A dilute three-dimensional Bose gas with a hard core and four repulsive steps

Spinless bosons fill space, with ħ = mass = 1 and a pair potential v(r) that is infinite for r < 0.1, 25 up to r = 0.6, 2.25 up to r = 0.7, 1 up to r = 0.9, 0.25 up to r = 1 and 0 beyond. We bound the ground-state energy per particle, e, in the thermodynamic limit, at the densities n = 0.00005, n = 10⁻⁸, n = 5×10⁻¹⁰ and n = 2×10⁻¹⁷.

Bounds on e are rounded outwards (lower ones down, upper ones up), and the gaps between them come from the printed numbers. Each k² is rounded down.

Solve ∇²f = vf outwards, with sinh(κr)/r and cosh(κr)/r, κ = √v: κ = 5 gives f′/f = 3.401 at r = 0.6, κ = 1.5 gives f′/f = 2.092 at r = 0.7, κ = 1 gives f′/f = 1.082 at r = 0.9 and κ = 0.5 gives f′/f = 0.8197 at r = 1. Matching 1 − a/r gives the scattering length a = 0.8197/1.8197 = 0.4505. Energies marked * are in units of the dilute limit, 2πna.

Dyson's lemma. If −∇²f + vf = k²f has f > 0 and f′ ≥ 0 up to R, then integrating along rays in the other particles' Voronoi cells gives H ≥ k²X/2, where X counts the particles with a neighbour within R. The others form a packing, so their share is at most √2/(nR³) (Hales), and e ≥ k²(1 − share)/2.

From above, take such an f with f′(b) just above 0, scaled to 1 from b on. Its product over pairs has e = (n/2)∫g(v − ½∇²ln f) (Jackson–Feenberg). The bracket is nonnegative, and as f ≤ 1 the pair distribution obeys g ≤ f²/(1 − h)², with h = n∫(1 − f²). So e ≤ e₂/(1 − h)², where e₂ = (n/2)∫(f′² + vf²).

Quantity | n = 0.00005 | n = 10⁻⁸ | n = 5×10⁻¹⁰ | n = 2×10⁻¹⁷
na³ | 4.57×10⁻⁶ | 9.14×10⁻¹⁰ | 4.57×10⁻¹¹ | 1.83×10⁻¹⁸
R | 38 | 640 | 1900 | 550000
k² | 0.0000251 | 5.16×10⁻⁹ | 1.97×10⁻¹⁰ | 8.12×10⁻¹⁸
packed share | 0.5155 | 0.5395 | 0.412 | 0.425
e* ≥ | 0.0429 | 0.0419 | 0.0409 | 0.0412
b | 15 | 200 | 600 | 200000
h | 0.01293 | 0.000454 | 0.000204 | 9.09×10⁻⁷
e₂* | 1.03718 | 1.0027 | 1.0009 | 1.0000
e* ≤ | 1.0646 | 1.0037 | 1.0014 | 1.0001

Cells (Lieb–Yngvason). In Neumann cells of side ℓ, keep a share η of the kinetic energy, with gap Δ = ηπ²/(2ℓ²), and turn the rest into UX, with U = (1 − η)k²/2. In the constant state |0⟩ of p particles, let q be the chance that a pair is within R, and q₀ ≤ 1 its value without walls. Then ⟨X⟩ ≥ x = p(q/q₀)(1 − (1 − q₀)^(p−1)), and counting pairs gives ⟨X²⟩/⟨X⟩ ≤ w = min(p, p(p − 1)q[2 + (p − 2)(4q₀ + (p − 3)q)]/x). Since X ≥ X|0⟩⟨0|X/⟨X⟩, the cell's energy Eₚ is at least the smaller root of E² − (Δ + Uw)E + ΔUx, and E₁ = 0. If Eₚ ≥ μp − c up to a p at which Eₚ ≥ μp, superadditivity extends that to all p, and e ≥ μ − c/(nℓ³). The tables show a few p, and their x, w and Eₚ* use unrounded inputs.

n = 0.00005: ℓ = 39, R = 13, k² = 0.000655 and η = 0.44 give Δ* = 10.1, U* = 1.30 and q = 0.1033. Take μ* = 0.3470.
p | 2 | 6 | 10
x | 0.2066 | 2.276 | 5.199
w | 2.000 | 6.000 | 10.00
Eₚ* | 0.2168 | 1.859 | 3.472
Eₚ* − μ*p | −0.4772 | −0.223 | 0.002
The worst of all p ≤ 10 is p = 2, so e* ≥ 0.3470 − 0.4772/2.96595, which certifies 0.186.

n = 10⁻⁸: ℓ = 880, R = 160, k² = 3.31×10⁻⁷ and η = 0.23 give Δ* = 51.8, U* = 4.50 and q = 0.02034. Take μ* = 0.7844.
p | 2 | 3 | 6 | 12 | 18
x | 0.04068 | 0.1205 | 0.5802 | 2.371 | 5.115
w | 2.000 | 2.127 | 2.784 | 5.478 | 10.33
Eₚ* | 0.1564 | 0.4613 | 2.177 | 8.087 | 14.17
Eₚ* − μ*p | −1.4124 | −1.8919 | −2.5294 | −1.3258 | 0.0508
The worst of all p ≤ 18 is p = 6, so e* ≥ 0.7844 − 2.5294/6.81472, which certifies 0.413.

n = 5×10⁻¹⁰: ℓ = 2700, R = 400, k² = 2.11×10⁻⁸ and η = 0.17 give Δ* = 81.3, U* = 6.19 and q = 0.01146. Take μ* = 0.97515.
p | 2 | 5 | 10 | 19 | 28
x | 0.02292 | 0.2246 | 0.9772 | 3.498 | 7.292
w | 2.000 | 2.278 | 3.249 | 6.774 | 12.91
Eₚ* | 0.12328 | 1.1995 | 5.1047 | 16.487 | 27.421
Eₚ* − μ*p | −1.82702 | −3.67625 | −4.6468 | −2.04085 | 0.1168
The worst of all p ≤ 28 is p = 10, so e* ≥ 0.97515 − 4.6468/9.8415, which certifies 0.502.

n = 2×10⁻¹⁷: ℓ = 1.6×10⁶, R = 75000, k² = 3.2×10⁻¹⁵ and η = 0.042 give Δ* = 1430, U* = 27.1 and q = 0.0004090. Take μ* = 1.676.
p | 2 | 41 | 82 | 205 | 327
x | 0.0008181 | 0.6652 | 2.670 | 16.38 | 40.69
w | 2.000 | 2.696 | 4.805 | 19.97 | 48.91
Eₚ* | 0.02134 | 17.34 | 69.37 | 405.0 | 810.5
Eₚ* − μ*p | −3.33066 | −51.376 | −68.062 | 61.42 | 262.448
The worst of all p ≤ 327 is p = 82, so e* ≥ 1.676 − 68.062/81.92, which certifies 0.845.

Result | n = 0.00005 | n = 10⁻⁸ | n = 5×10⁻¹⁰ | n = 2×10⁻¹⁷
e* ≥, cells reoptimized for Temple's Ux(Δ − Uw)/(Δ − Ux) | 0.163 | 0.387 | 0.483 | 0.843
best gap/upper bound | 83% | 59% | 50% | 16%